Delsarte–Yudin and Cohn–Woo three-point bounds for 37 particles on the sphere S⁷ with the logarithmic repulsion −ln r

N = 37 classical particles lie on the unit sphere in ℝ⁸, and r is the chord between two. The energy E sums −ln r over all 666 pairs, and E₀ is its minimum.

Bounds are rounded outwards (lower ones down, upper ones up). The percentages that pairs and triples leave or close come from the printed bounds.

With t = x·y = 1 − r²/2, a pair has f(t) = −½ ln(2 − 2t). The zonal polynomials of S⁷ are P₁ = t, P₂ = (8t² − 1)/7, P₃ = (10t³ − 3t)/7, P₄ = (40t⁴ − 20t² + 1)/21, … By the addition theorem, each structure factor S_k = 1 + (2/37) Σ_pairs P_k(t) is a sum of squares. For h = Σ c_k P_k,
E = 684.5 c₀ − 18.5 h(1) + Σ_pairs (f − h) + 18.5 Σ_(k≥1) c_k S_k,
so E₀ ≥ 684.5 c₀ − 18.5 h(1) if h ≤ f and c₁, c₂, … ≥ 0.

Where should h touch f? The uniform moments are ⟨t^j⟩ = 0, 1/8, 0, 3/80, … If S₁ to S_m vanished, a particle's 36 partners would have Σ t^j = 37⟨t^j⟩ − 1 = −1, 29/8, −1, 31/80, … up to j = m. Rule m, the Gauss or Radau quadrature for these sums, puts w partners at each root t of a polynomial. As f's derivatives are nonnegative, its Hermite interpolant there is an h ≤ f. Each has c_k ≥ 0, and proves E₀ ≥ 18.5 Σ w f. The last column is the rule's own 1 + Σ w P_(m+1)(t), which no real configuration can make negative. All entries are calculated from the unrounded t and w.
m | polynomial | t (w) | f(t) | lower bound | S_(m+1)
1 | 36t + 1 | −1/36 (36) | −0.3603 | −240.0 | −4.1
2 | (t + 1)(40t − 3) | −1 (3.44), 3/40 (32.56) | −0.6931, −0.3076 | −229.41 | −3.5
3 | 32t² + 8t − 3 | −0.456 (12.71), 0.206 (23.29) | −0.5343, −0.2314 | −225.339 | 0.39
At m = 4 the rule needs w = −0.54 at t = −1. Rule 3 has S₅ = 2.0, S₆ = 1.3, S₇ = 0.37, S₈ = 0.90, S₉ = 1.3, and nothing negative up to k = 16, so by duality those degrees add nothing.

For an explicit h of degree 3, round the nodes to −0.5, −0.5, 0.2, 0.2 (doubled where h is tangent). Calculated unrounded and shown to 6 decimals, f's divided differences are
order 0: −0.549306, −0.549306, −0.235002, −0.235002
order 1: 0.333333, 0.449006, 0.625
order 2: 0.165247, 0.25142
order 3: 0.123104
h = −0.549306 + 0.333333(t + 0.5) + 0.165247(t + 0.5)² + 0.123104(t + 0.5)²(t − 0.2)
= −0.347483 + 0.504735t + 0.26373t² + 0.123104t³
= −0.314517 + 0.541667 P₁ + 0.230764 P₂ + 0.086173 P₃.
Here f − h = (t + 0.5)²(t − 0.2)² f⁽⁴⁾(ξ)/24 ≥ 0, h(1) = 0.544087 and E₀ ≥ −225.36.

Could real particles follow rule 3? Call its shells A, B. The polynomials ℓ_a = Σ ℓ_ak P_k that are 1 on shell a and 0 on the others are 0.311 − 1.5119 P₁, 0.689 + 1.5119 P₁. Sums of their products would be uniform averages, so a pair in shell c, at t, would carry 37 Σ ℓ_ak ℓ_bk P_k(t)/n_k − ℓ_a(1)δ_bc − ℓ_b(1)δ_ac triangles with the other sides a and b, where n_k = 1, 8 counts harmonics. The table uses the unrounded t and ℓ.
ab on c | Gram determinant | count
AA on A | 0.188 | 1.163
AB on A | 0.628 | 10.545
BB on A | 0.669 | 12.746
AA on B | 0.628 | 5.754
AB on B | 0.669 | 6.955
BB on B | 0.89 | 15.337
The counts aren't all integers. About one particle, each of its B partners would see others at azimuthal cosines −0.52 (×6.955), 0.171 (×15.337), so (from the unrounded values) their structure factors on S⁶ would start 0, 0, 0.15, 0.85, 1.97, 0.99.

For three distinct particles x, y, z let u = x·y, v = x·z, p = y·z − uv and q = (1 − u²)(1 − v²). The zonal polynomials of the azimuths about x become Q₀ = 1, Q₁ = p, Q₂ = (7p² − q)/6, Q₃ = (3p³ − pq)/2, Q₄ = (33p⁴ − 18p²q + q²)/16, Q₅ = (143p⁵ − 110p³q + 15pq²)/48, … Averaged over triples, M_k[i, j] = 35⟨u^i v^j Q_k⟩ + ⟨u^(i+j) (1 − u²)^k⟩ is positive semidefinite, by the same addition theorem, and the Gram determinant requires q ≥ p². A semidefinite program adds this up to total degree D, and interval arithmetic verifies its bound.
D | moments | nearest shells t (w) with w > 0.06, uncertified | lower bound | seconds
6 | 22 | −0.46 (12.7), 0.21 (23.3) | no gain | 0.09
8 | 40 | −0.46 (12.7), 0.21 (23.3) | no gain | 0.2
10 | 66 | −0.46 (12.7), 0.21 (23.3) | no gain | 0.5
12 | 101 | −0.46 (12.7), 0.21 (23.3) | no gain | 1.3

The best of 1000 numerical descents has, numerically, 9 kinds of site, with t from −0.643 to 0.399. Its verified energy gives −225.339 ≤ E₀ ≤ −225.119. Random positions average −205.35, so the correlation energy (the amount that the upper bound saves) is 19.77. Pairs alone leave 1.1% of the correlation energy. Triples close 0% of that at D = 6, 0% at D = 8, 0% at D = 10 and 0% at D = 12, leaving 1.1%.